Free energy of the Potts lattice gas on the bilayer trellis lattice

The infinite bilayer trellis lattice has sites A, B, C and D in each cell (x,y). The bonds are A–A(1,0), A–B, A–C, A–C(−1,0), A–C(0,−1), B–B(1,0), B–D, B–D(−1,0), B–D(0,−1), C–C(1,0), C–D, D–D(1,0) and their translates, where a bare letter means cell 0. Each site is empty (0, with n = 0) or holds a particle a, b or c (n = 1). sᵢⱼ is 1 for two particles of the same species and otherwise 0. The Boltzmann weight has a factor (1/8)^sᵢⱼ for each bond and 2^nᵢ for each site. Z sums these weights on a box of N sites with free boundaries. Bound p = lim (ln Z)/N, which is −βf per site.

Bounds are rounded outwards (lower ones down, upper ones up), and the gaps between them come from the printed numbers.

Label sublattices by x mod 3, and give the states 0, a, b, c independent probabilities (16/43, 5/86, 97/172, 1/172) on A₀; (16/43, 97/172, 1/172, 5/86) on A₁; (16/43, 1/172, 5/86, 97/172) on A₂; (22/59, 1/59, 1/59, 35/59) on B₀ and C₀; (22/59, 1/59, 35/59, 1/59) on B₁ and C₁; (22/59, 35/59, 1/59, 1/59) on B₂ and C₂; (16/43, 97/172, 5/86, 1/172) on D₀; (16/43, 5/86, 1/172, 97/172) on D₁; (16/43, 1/172, 97/172, 5/86) on D₂. By Gibbs–Bogoliubov, p is at least any state's entropy plus its mean log weight, here 0.85102 + 0.07146 ln(1/8) + 0.62751 ln 2, so p ≥ 1.1373.

Order the sites by y, then x, then letter, and write the weight as a product of one factor W per site, which depends on that site and on a few earlier ones, its shield. Summing over the last site turns its W into a number R(shield), and so on backwards, so each site multiplies Z by between min R and max R. Moving a positive factor from some sites in one W to their translates in another leaves p unchanged, and can make R more even. Each site is numbered 0, and its shield 1, 2, … is the first k of its list, but always includes those before the semicolon, with which it interacts.
A: C(−1,0), A(−1,0), C(0,−1); D(−1,0), C(1,−1), B(−1,0)
B: A, D(−1,0), B(−1,0), D(0,−1); D(1,−1), D(2,−1)
C: A, C(−1,0); B, C(1,−1), D(−1,0), C(2,−1)
D: C, B, D(−1,0); D(1,−1), D(2,−1), A
Shield states are listed up to permuting the species.

With nothing moved, only the sites that interact with site 0 matter.
A: W = (1/8)^(s₀₁ + s₀₂ + s₀₃) · 2^n₀, so R(000) = 1 + 3×2 = 7, R(00a) = R(0a0) = R(a00) = 21/4, R(0aa) = R(a0a) = R(aa0) = 161/32, R(0ab) = R(a0b) = R(ab0) = 7/2, R(aaa) = 1281/256, R(aab) = R(aba) = R(abb) = 105/32, R(abc) = 1 + 3×1/4 = 7/4.
B: W = (1/8)^(s₀₁ + s₀₂ + s₀₃ + s₀₄) · 2^n₀. The 51 sums run from R(aabc) = 1 + 0.031 + 2×0.250 = 1.531 to R(0000) = 1 + 3×2.000 = 7.000.
C: W = (1/8)^(s₀₁ + s₀₂) · 2^n₀, so R(00) = 1 + 3×2 = 7, R(0a) = R(a0) = 1 + 1/4 + 2×2 = 21/4, R(aa) = 1 + 1/32 + 2×2 = 161/32, R(ab) = 1 + 2×1/4 + 2 = 7/2.
D: W = (1/8)^(s₀₁ + s₀₂ + s₀₃) · 2^n₀, so R(000) = 1 + 3×2 = 7, R(00a) = R(0a0) = R(a00) = 21/4, R(0aa) = R(a0a) = R(aa0) = 161/32, R(0ab) = R(a0b) = R(ab0) = 7/2, R(aaa) = 1281/256, R(aab) = R(aba) = R(abb) = 105/32, R(abc) = 1 + 3×1/4 = 7/4.
Hence, rounding outwards, 7/4 × 1.531 × 7/2 × 7/4 ≤ e^(4p) ≤ 7 × 7.000 × 7 × 7, and 0.699 ≤ p ≤ 1.946.

At k = 2, move factors from 2 of A to 0 of A; 1 of A to 0 of C; 3 of B to 0 of B; 1 of C to 0 of A; 2 of D to 0 of B; 3 of D to 0 of D; 1,2 of A to 0,1 of C and 2,3 of D to 0,2 of B.
A: W = (1/8)^(s₀₁ + s₀₂ + s₀₃) · 2^n₀ · (2/3)^(n₀ − n₂ + s₁₂) · (4/3)^(−n₀ + n₁), so R(000) = 4, R(00a) = 25/8, R(0a0) = 3×3/2 + 3/16 = 75/16, R(0aa) = 579/128, R(0ab) = 27/8, R(a00) = 25/6, R(a0a) = R(aa0) = 193/48, R(a0b) = 3, R(aaa) = 1537/384, R(aab) = 137/48, R(ab0) = 9/2, R(aba) = R(abb) = 137/32, R(abc) = 2 + 3×1/4 = 11/4.
B: W = (1/8)^(s₀₁ + s₀₂ + s₀₃ + s₀₄) · 2^n₀ · (3/4)^(n₀ − n₃) · (3/5)^(n₀ − s₀₂). The 51 sums run from R(ab0c) = 1 + 2×0.1125 + 0.1875 ≈ 1.413 to R(00a0) = 1.333 + 0.150 + 2×1.200 = 3.883.
C: W = (1/8)^(s₀₁ + s₀₂) · 2^n₀ · (3/4)^(n₀ − n₁) · (3/2)^s₀₁, so R(00) = 1 + 3×3/2 = 11/2, R(0a) = 1 + 3/16 + 2×3/2 = 67/16, R(a0) = 4/3 + 3/8 + 2×2 = 137/24, R(aa) = 4/3 + 3/64 + 2×2 = 1033/192, R(ab) = 4/3 + 3/8 + 1/4 + 2 = 95/24.
D: W = (1/8)^(s₀₁ + s₀₂ + s₀₃) · 2^n₀ · (5/3)^(n₂ − s₂₃) · (2/3)^(n₀ − n₃), so R(000) = 5, R(00a) = 23/4, R(0a0) = 115/18, R(0aa) = R(a0a) = 177/32, R(0ab) = 5/2 + 2×5/12 + 10/3 = 20/3, R(a00) = 23/6, R(a0b) = 4, R(aa0) = 295/48, R(aaa) = 1409/256, R(aab) = R(aba) = 605/96, R(ab0) = 40/9, R(abb) = 121/32, R(abc) = 5/2 + 3×5/12 = 15/4.
Hence, rounding outwards, 11/4 × 1.412 × 95/24 × 15/4 ≤ e^(4p) ≤ 75/16 × 3.884 × 137/24 × 20/3, and 1.013 ≤ p ≤ 1.636.

Next, arbitrary moved factors are optimized for each side separately, the lower one by a local search. The upper bound is then the Markov entropy decomposition, which replaces the entropy per site by that of a site given its shield. Gaps are relative to Δ = p − 0.7365, the gain over uniformly random states, which is 0.630 at the midpoint of the best bounds.
k | shield states | p ≥ | p ≤ | gap/Δ | time
2 | 86 | 1.250 | 1.473 | 35% | 0.1 s
3 | 96 | 1.252 | 1.473 | 35% | 0.1 s
4 | 204 | 1.272 | 1.473 | 32% | 0.3 s
5 | 748 | 1.296 | 1.422 | 20% | 0.5 s
6 | 2,860 | 1.322 | 1.411 | 14% | 2 s

The Bethe approximation, 1.3871, is not excluded by the bounds. At k = 4, the upper bound is 1.946 with nothing moved, 1.683 with one-site factors and 1.473 with pairs, as with all factors.

The local distribution that attains the k = 6 upper bound has, uncertified, ⟨sᵢⱼ⟩ = 0.020 and ⟨nᵢ⟩ = 0.634, against 0.024 and 0.628 in the product state. With the weight 2^(nᵢ) changed to w^(nᵢ), w = 1 gives p ≤ 1.010 and w = 4 gives p ≤ 1.887. As p is convex in ln w, with slope ⟨nᵢ⟩, chords to p ≥ 1.322 prove 0.45 ≤ ⟨nᵢ⟩ ≤ 0.82, averaged over sites.